Ring puckering of 3,3-difluorothietane

Let x measure the puckering of the four-membered ring in 3,3-difluorothietane (SMILES FC1(F)CSC1), as mass-weighted distance from planarity along a relaxed path, in units of 2.6 √u Å. In cm⁻¹, on the whole line,

H = −2.49 d²/dx² + V, V = −435.8x² + 342.6x⁴ + 28.1x⁶.

V was fitted to MP2/def2-TZVP energies for |x| ≤ 1.4 (rms error under 0.5 cm⁻¹); the rounded numbers define H. Bound the lowest even and odd levels, E₀ and E₁, and their difference δ. All claims are about this model, not about experiment.

Bounds, including derived ones and any figure marked "at most", are rounded outwards (lower ones down, upper ones up). Widths, ratios and the percentage come from the printed numbers.

V has minima of −132.09 at x = ±0.770, with harmonic quantum 96.29. A tangent to V as a function of x² is an oscillator that lies under it:

V ≈ −133.13 + 1.73831x² + (376.04 + 28.1x²)(x² − 0.595)².

Dropping the last term gives E₀ ≥ −131.1, from −133.13 + √(2.49·1.73831). That falls short of the best upper bound below by 98% of the zero-point energy, 45.46. The tangent at x² = 0.612 gives E₁ ≥ −122.8, from −141.20 + 3√(2.49·15.1165).

Bazley and Fox keep part of what was dropped: R² ≥ RPR for any projector P. For that take

V = −590.4576 + 507.832x² + (410.04 + 28.1x²)(x² − 1.2)².

Its oscillator has states |n⟩ at −590.4576 + 35.5598(2n + 1), and R = x² − 1.2 has ⟨n|R|n⟩ = 0.03501(2n + 1) − 1.2 and ⟨n + 2|R|n⟩ = 0.03501√((n + 1)(n + 2)). The rest of V is 410.04R² + 28.1(xR)². With P on the first N states of a given parity (in the last square, on x times those), only finitely many levels move. For N = 1, R|0⟩ = −1.165|0⟩ + 0.04951|2⟩ and xR|1⟩ = −0.2049|0⟩ − 0.262|2⟩ + 0.03209|4⟩, so the even block is

[2.79, −22.14, −0.18; −22.14, −409.72, −0.24; −0.18, −0.24, −270.39],

with lowest eigenvalue at least −411.0; the first unmoved even level is −128.2. The smaller of the two bounds E₀, and is still below the tangent bound. Upper ends in the table are Ritz values in the same N + 2 states.

N | E₀ | E₁ | δ | width/final δ | time
1 | [−411, −60] | [−341, −72] | [−281, 339] | 1800 | 8 ms
2 | [−271, −81] | [−203, −84] | [−122, 187] | 870 | 10 ms
4 | [−87.8, −86.5] | [−87.7, −86.2] | [−1.2, 1.6] | 7.9 | 9 ms
6 | [−86.694, −86.627] | [−86.286, −86.274] | [0.341, 0.420] | 0.22 | 10 ms
8 | [−86.6317, −86.6296] | [−86.27567, −86.27539] | [0.3539, 0.3564] | 0.0071 | 10 ms
10 | [−86.629705, −86.629659] | [−86.2754346, −86.2754257] | [0.354224, 0.354280] | 0.00016 | 10 ms
12 | [−86.62966269, −86.62966190] | [−86.27542710, −86.27542660] | [0.3542348, 0.3542361] | 3.7×10⁻⁶ | 10 ms

The two brackets separate at N = 6. At N = 4 the lower bound on E₀ is off by at most 1.2 and the upper one by at most 0.13. The last row also gives E₂ in [−14.911129, −14.911120] and E₃ in [−2.8724237, −2.8724207]. Since E₀ < V(0) = 0, the ground state of 3,3-difluorothietane dips at planarity; the higher eigenvalues of the last row's matrices show that exactly 4 levels lie below the barrier. The splitting is 10.619 to 10.620 GHz. E₃ − E₂ is 34 times δ. The semiclassical estimate 96.29·exp(−4.313)/√(eπ) = 0.441, with the barrier integral at the harmonic level, is 1.24 times δ.

With the same V and other masses, and R chosen afresh for each:

change | kinetic coefficient | N | E₀ | δ | lower end/0.3542348
D for H throughout | 2.13 | 12 | [−89.7757, −89.7756] | [0.18809, 0.18810] | 0.531
T for H throughout | 1.87 | 12 | [−92.2666, −92.2665] | [0.10670, 0.10671] | 0.301

Gaps and ratios use the printed bounds unless stated. Intermediate decimals and uncertified values are each rounded from full precision. The final bounds are the row N = 12, and the worked block is the row N = 1.